Relaxation rate of a birth–death process with self-repressed production

A count n = 0, 1, 2, … rises by one at rate b(n) = 40/(n + 4) (self-repressed production) and falls by one at rate d(n) = n + 12 min(n, 1) (decay + service). Bound the generator's gap Δ, with no cut-off on n.

Bounds are rounded outwards (lower ones down, upper ones up), and the constant B in Hardy's inequality is rounded up. Percentages come from the printed bounds.

For any observable f, the differences f(n+1) − f(n) decay under a tridiagonal matrix whose row n is −d(n), a(n) = b(n) + d(n+1), −b(n+1). Constants drop out, so its lowest level is Δ. A positive trial vector with successive ratios v(n) gives Chen's Barta-type bound Δ ≥ inf κ(n), κ = a(n) − d(n)/v(n−1) − b(n+1)v(n).
With v = 1, κ = (n² + 9n + 60)/[(n + 4)(n + 5)] for n ≥ 1, and runs 15, 7/3, 41/21, 12/7, 14/9, 13/9, …. Its infimum is the limit n → ∞, so Δ ≥ 1.
With v = 4/3, κ = (3n³ + 75n² + 332n + 800)/[12(n + 4)(n + 5)] for n ≥ 1, and runs 37/3, 121/36, 149/42, 319/84, 110/27, 157/36, …. Its least value is at n = 1, so Δ ≥ 121/36.

From π(n+1)/π(n) = b(n)/d(n+1), the equilibrium π runs 0.3999, 0.3076, 0.1758, 0.0781, 0.0279, 0.0082, 0.0020, …, with median 1. Hardy's inequality gives Δ ≥ 1/(4B), where B is the largest product of a tail's probability and the resistance Σ1/(πb) between it and the median. From the unrounded π, the largest on each side are 1/b(0) = 1/10 for n = 0 and 0.117 × 1.26 for n ≥ 3. So Δ ≥ 1/(4 × 0.148) ≥ 1.68.

To force κ ≥ x, take p(n) = b(n+1)v(n) from the pivots p(n) = a(n) − x − b(n)d(n)/p(n−1):
n | b | d | a | p at x = 4.7, rounded down | at 4.8, up
0 | 10 | 0 | 23 | 18.3 | 18.2
1 | 8 | 13 | 22 | 11.6 | 11.5
2 | 20/3 | 14 | 65/3 | 8.92 | 8.76
3 | 40/7 | 15 | 152/7 | 7.4 | 7.13
4 | 5 | 16 | 22 | 6.48 | 5.98
5 | 40/9 | 17 | 202/9 | – | 5.01
6 | 4 | 18 | 23 | – | 3.83
7 | 40/11 | 19 | 260/11 | – | 0.797
8 | 10/3 | 20 | 73/3 | – | −64.1
As p(4) ≥ (7/5)b(5), continue with v = 7/5. Then κ(5 + j) − 4.7 ≥ (20j³ + 461j² + 2219j + 10)/[70(j + 9)(j + 10)] ≥ 0, so Δ ≥ 4.7. The pivot −64.1 shows that a finite block has a level at or below 4.8, so Δ ≤ 4.8.

The same two tests, with x optimized:
pivots kept | tail v | Δ ≥ | Δ ≤ | width over the best upper bound | seconds
2 | 11/7 | 3.77 | 12.3 | 179% | 0.08
4 | 3/2 | 4.66 | 6.29 | 34% | 0.08
6 | 11/8 | 4.756 | 5.04 | 6.0% | 0.08
7 | 4/3 | 4.7664 | 4.864 | 2.0% | 0.08
9 | 9/7 | 4.76990 | 4.7776 | 0.16% | 0.08
11 | 11/9 | 4.77017 | 4.77049 | 0.0067% | 0.09
13 | 6/5 | 4.77017 | 4.77019 | <0.001% | 0.08

So 4.77017 ≤ Δ ≤ 4.77019, a width of under 0.001% of the upper bound. Hardy reaches 35% of that bound, and v = 4/3 reaches 70%. The test function n has ⟨b⟩/Var n ≈ 8.264/1.337, about 1.30 times that bound (uncertified).